Effective mass along ∇x from the ground state's density, in a centred rectangular lattice with plane group c2mm

In the infinite continuum, H = −∇² + (∇²√ρ)/√ρ has ground state √ρ, where

ρ = 1 − 1.2 C₁ + 0.5 C₂
C₁ = cos x cos y
C₂ = cos 2x

The coordinates are the phases of the reciprocal basis vectors, in which ∇² = ∂x² + 2∂y². For small k along ∇x the lowest band is φ|k|². Bound φ = m/m*, which is also a mean-field condensate's superfluid fraction at this density.

Bounds are rounded outwards (lower ones down, upper ones up). Percentages come from the printed numbers.

For periodic u, the state √ρ exp(iκ(x + u)) has energy κ²J, where J = ⟨ρ|∇(x + u)|²⟩ is a mean over the cell. The best u is exact to order κ², so φ = min J. Subdivision and a term-by-term estimate prove 0.13 ≤ ρ ≤ 2.7, so φ ≥ 0.13. By Cauchy–Schwarz, any conserved current also gives a lower bound. A uniform one gives φ ≥ 1/⟨1/ρ⟩ ≥ 0.57, and straight streamlines (Leggett) the mean of each line's harmonic mean, φ ≥ 0.62. At fixed x, ρ averages to 1 + 0.5 cos 2x, so the best u(x) gives the harmonic mean of that, φ ≤ 0.87.

Any u has a residual r = ∇·ρ∇(x + u), and correcting it would lower J by exactly ⟨r (−∇·ρ∇)⁻¹ r⟩. Replacing ρ there by its extremes puts the minimum between J − R/0.13 and J − R/2.7, where R = ⟨r (−∇²)⁻¹ r⟩. These five waves are needed, with −∇²f = tf:

wave | t | mean square
f₁ = sin x cos y | 3 | 1/4
f₂ = sin 2x | 4 | 1/2
f₃ = sin 3x cos y | 11 | 1/4
f₄ = sin 2x cos 2y | 12 | 1/4
f₅ = sin 4x | 16 | 1/2

∇x·∇C₁ = −f₁ and ∇x·∇C₂ = −2 f₂. So u = 0 has r = 1.2 f₁ − f₂ and R = 1.2²×(1/4)/3 + 1²×(1/2)/4 ≈ 0.2450, giving −0.89 ≤ φ ≤ 0.91, which gains nothing from below. Next vary u in f₁ and f₂.

−∇·(C₁∇f₁) = (1/2) f₂ + (3/2) f₄
−∇·(C₂∇f₁) = −(1/2) f₁ + (5/2) f₃
−∇·(C₁∇f₂) = f₁ + 3 f₃
−∇·(C₂∇f₂) = 4 f₅

With coefficients c₁ and c₂, J = 1 − 0.6 c₁ + c₂ + 0.6875 c₁² − 0.6 c₁c₂ + 2 c₂². Near its minimum, u = 0.35 f₁ − 0.2 f₂ has J ≈ 0.7962 and
r = −0.0025 f₁ + 0.01 f₂ − 1.1575 f₃ + 0.63 f₄ + 0.4 f₅.
Then R ≈ 0.04373 (its largest parts being 69.6% from f₃, 18.9% from f₄ and 11.4% from f₅), so 0.45 ≤ φ ≤ 0.79. The best u has the symmetry of ∇x·∇ρ, and all such waves up to a cutoff give:

symmetrized waves in u | J ≤ | φ ≥ | φ ≤ | width/(1 − φ) | time
2 with t ≤ 4 | 0.80 | 0.46 | 0.79 | 131% | 1 ms
5 with t ≤ 16 | 0.758 | 0.696 | 0.755 | 23% | 1 ms
11 with t ≤ 36 | 0.750 | 0.738 | 0.750 | 4.8% | 0.9 ms
25 with t ≤ 88 | 0.74822 | 0.74778 | 0.74820 | 0.17% | 1 ms
56 with t ≤ 196 | 0.7481451 | 0.7481411 | 0.7481449 | 0.0015% | 1 ms

So 1.3366394 ≤ m*/m ≤ 1.3366463. Second order in ρ − 1 gives 1 − 0.2450, which is provably too high, by about 2.7% of 1 − φ. Along ∇y, φ lies in [0.714, 0.715], so that direction is heavier.

Changing the modulation gives:

ρ | second order | certified φ
1 − 0.6 C₁ + 0.25 C₂ | 0.939 | [0.941, 0.942]
1 + 0.6 C₁ − 0.25 C₂ | 0.939 | [0.923, 0.924]
1 + 0.5 C₂ | 0.875 | [0.866, 0.867]